Bounds along a uniform stretch of Be₂Li⁹⁺ (equilateral triangle)

Two electrons move in the continuum around fixed nuclei: Be(1), Be(2) and Li form an equilateral triangle of side R. In atomic units Ĥ = h₁ + h₂ + 1/r₁₂ + 40/R, with h = −∇²/2 − 4/r_Be(1) − 4/r_Be(2) − 3/r_Li, and the last term of Ĥ is the Coulomb energy among the centres. A third electron is also added, with its own h and repulsions. The point group is C2v, with Be(1) at (0, 0.50, −0.24)R, Be(2) at (0, −0.50, −0.24)R and Li at (0, 0, 0.63)R. Enclose the lowest singlet, triplet, doublet and quartet at R = 0.5, 0.8 and 1.25, and the two-electron levels between those sizes.

Bounds are rounded outwards (lower ones down, upper ones up), with a²L rounded down and the tangents' coefficients up. Gaps come from the printed numbers.

Certified lower bounds on the lowest few levels of h are:

R | 1a₁ | 1b₂ | 2a₁ | 1b₁
0.5 | −24.598 | −15.969 | −14.393 | −11.394
0.8 | −18.432 | −14.922 | −12.852 | −9.482
1.25 | −14.162 | −13.262 | −10.843 | −7.583

The electrons' repulsion is positive, so filling those levels gives a lower bound, called bare. Bazley's bound restores part of the repulsion, by the Cauchy–Schwarz inequality 1/r₁₂ ≥ (Q r₁₂ Q)⁻¹ on a set Q of orbital pairs. Correlated Gaussians give the upper bound. If that lies below Bazley's bound ρ on the next level of the same symmetry (or a later one, if several are treated together), their residual, weighted by the inverse kinetic energy, gives a third lower bound (Temple and Lehmann). The lowest singlet has no node and so is totally symmetric, while for other spins the lower bounds are taken over every symmetry and Gaussians are tried in the likeliest. The leading configurations' weights are uncertified. These first tables omit the Coulomb energy among the centres, and give in brackets the gap to the upper bound as a share of the trial function's mean electron repulsion W.

R | lowest singlet found | W | bare | Bazley | ρ | best enclosure
0.5 | ¹A₁ (1a₁)² over 99% | 2.538 | −49.196 | −46.713 (6.2%) | −36.82 | [−46.5566535, −46.5566269] (0.0010%)
0.8 | ¹A₁ (1a₁)² 98% | 1.811 | −36.864 | −35.044 (7.1%) | −29.681 | [−34.9160390, −34.9159661] (0.0040%)
1.25 | ¹A₁ (1a₁)² 89%, (1b₂)² 10% | 1.103 | −28.324 | −27.054 (6.2%) | −24.907 | [−26.986283, −26.986113] (0.015%)

R | lowest triplet found | W | bare | Bazley | ρ | best enclosure
0.5 | ³B₂ 1a₁ 1b₂ over 99% | 1.672 | −40.567 | −38.900 (2.4%) | −30.73 | [−38.8597019, −38.8596201] (0.0049%)
0.8 | ³B₂ 1a₁ 1b₂ over 99% | 1.253 | −33.354 | −32.101 (4.7%) | −26.576 | [−32.0424141, −32.0423655] (0.0039%)
1.25 | ³B₂ 1a₁ 1b₂ over 99% | 0.845 | −27.424 | −26.576 (4.2%) | −23.27 | [−26.5406097, −26.5405640] (0.0054%)

R | lowest doublet found | W | bare | Bazley | ρ | best enclosure
0.5 | ²B₂ | 6.232 | −65.165 | −58.969 (4.8%) | −51.8 | [−58.67874, −58.66958] (0.15%)
0.8 | ²B₂ | 4.812 | −51.786 | −46.981 (5.7%) | −42.12 | [−46.7162, −46.7058] (0.22%)
1.25 | ²B₂ | 3.710 | −41.586 | −37.864 (6.6%) | −35.54 | [−37.6943, −37.6188] (2.0%)

R | lowest quartet found | W | bare | Bazley | ρ | best enclosure
0.5 | ⁴B₂ | 4.746 | −54.960 | −50.171 (2.1%) | −45.88 | [−50.0886, −50.0729] (0.33%)
0.8 | ⁴B₂ | 3.635 | −46.206 | −42.542 (2.8%) | −37.9 | [−42.44425, −42.43927] (0.14%)
1.25 | ⁴B₂ | 2.520 | −38.267 | −35.734 (3.0%) | −31.69 | [−35.6708, −35.6593] (0.46%)

R | triplet − singlet with Bazley's bounds | with the best
0.5 | [7.6566269, 7.8533799] | [7.6969250, 7.6970334]
0.8 | [2.8149661, 3.0016345] | [2.8735520, 2.8736735]
1.25 | [0.410113, 0.5134360] | [0.4455033, 0.4457190]

Scaling lengths by R turns R²Ĥ into a kinetic energy plus R times a fixed potential, so for the total energy R²E is concave. At each size a, adding the centres' unrounded energy gives totals L ≤ E ≤ U. Chords of a²L bound R²E from below, and the trial function, of kinetic energy T, gives the tangent a²T + a(U − T)R from above. U is raised by 0.0001, which covers the rounding of T for R ≥ a/2.

a | singlet [L, U] | T | a²L | tangent | halfway to the next size
0.5 | [33.4433, 33.4435] | 18.9515 | 8.3608 | 4.7379 + 7.2460R | E(0.65) ∈ [21.3, 22.4]
0.8 | [15.0839, 15.0842] | 13.3491 | 9.6536 | 8.5435 + 1.3881R | E(1.025) ∈ [8.3, 9.5]
1.25 | [5.0137, 5.0140] | 13.4856 | 7.8339 | 21.0713 − 10.5895R | —

a | triplet [L, U] | T | a²L | tangent | halfway to the next size
0.5 | [41.1402, 41.1405] | 23.8254 | 10.2850 | 5.9564 + 8.6576R | E(0.65) ∈ [25.7, 27.4]
0.8 | [17.9575, 17.9578] | 18.3211 | 11.4928 | 11.7256 − 0.2906R | E(1.025) ∈ [9.5, 10.9]
1.25 | [5.4593, 5.4596] | 15.9380 | 8.5301 | 24.9032 − 13.0980R | —